A Delsarte–Yudin test of the axes through a cyclic code of length 30 and dimension 9 over GF(2) as a ground state of 1/r on ℝP²⁹

N = 256 undirected axes in ℝ³⁰ act as classical particles. Two at an angle θ have the distance r = sin θ. The energy E sums 1/r over all 32640 pairs, and E₀ is its minimum. The candidate is the axes through the sequences of length 30 over GF(2) that obey the linear recurrence with characteristic polynomial z⁹ + z⁸ + z⁷ + z⁵ + z⁴ + 1, with each symbol replaced by ±1 and the whole vector normalized.

Bounds are rounded outwards (lower ones down, upper ones up). Unlike other decimals, differences from a bound (also as percentages) use its printed value.

Words that differ in w places have the inner product 1 − (1/15)w. The code is linear, and listing it gives each word's partners as 30 at w = 10, 90 at w = 12, 135 at w = 14, 135 at w = 16, 90 at w = 18, 30 at w = 20, 1 at w = 30. Opposite points share an axis, so the counts at ± each inner product are added and halved.

With t = cos²θ, a pair has f(t) = 1/(1 − t)^(1/2). The zonal polynomials of ℝP²⁹ are P₁ = (30t − 1)/29, P₂ = (1088t² − 192t + 3)/899, P₃ = (15504t³ − 6120t² + 510t − 5)/9889, P₄ = (21888t⁴ − 14592t³ + 2736t² − 144t + 1)/9889, P₅ = (1230592t⁵ − 1203840t⁴ + 383040t³ − 45600t² + 1710t − 9)/365893, … Decimals are calculated from unrounded values, and then rounded.
t | partners n | f | P₁ | P₂ | P₃ | P₄ | P₅
1/225 | 135 | 1.0022297 | −13/435 | 0.0024117 | −0.00028849 | 4.1741×10⁻⁵ | −6.1974×10⁻⁶
1/25 | 90 | 1.0206207 | 1/145 | −1837/561875 | 0.00066743 | −0.00012744 | 2.1861×10⁻⁵
1/9 | 30 | 1.0606602 | 7/87 | −397/72819 | −637/2403027 | 139/655371 | −5.2406×10⁻⁵
So E/N = ½ Σ n f = 129.48834. The candidate's structure factors S_k = 1 + Σ n P_k are S₁ = 0, S₂ = 526592/606825, S₃ = 1.0132, S₄ = 1.0005, S₅ = 0.99956, so it's a 1-design. Any configuration's S_k are sums of squares, and for h = Σ c_k P_k,
2E/N = 256c₀ − h(1) + Σ n (f − h) + Σ_(k≥1) c_k S_k.
A bound needs h ≤ f and c₁, c₂, … ≥ 0.

Interpolating f at its own 1/225, 1/225, 1/25, 1/25, 1/9, 1/9 gives Newton coefficients 1.0022297, 0.50335195, 0.39084938, 0.33824829, 0.32972259, 0.33169459, and h = 1.0180129 + 0.56153905 P₁ + 0.45552646 P₂ + 0.38375722 P₃ + 0.26559859 P₄ + 0.098623044 P₅. It proves E₀/N ≥ 128.9141, and misses the candidate by (c₂S₂ + c₃S₃ + c₄S₄ + c₅S₅)/2 ≈ 0.574.

With S₁ = 0 the 255 partners have the mean t = 113/3825, so Jensen's inequality suggests a tangent nearby. At t = 1/30, f = 1.0170953 and f′ = 0.52608375, so the tangent is h = 1.0170953 + 0.50854763 P₁. The slack f − h = (t − 1/30)² f⁽²⁾(ξ)/2 is nonnegative, like every derivative of f. Hence E₀/N ≥ (256c₀ − h(1))/2 ≈ (256 × 1.0170953 − 1.5256429)/2, and
129.4253 ≤ E₀/N ≤ 129.4884.

These bounds differ by 0.0631, which is 20% of the 0.308 saved over random positions. Of the slack, 35.6% comes from t = 1/225, 1.3% from t = 1/25 and 63.1% from t = 1/9.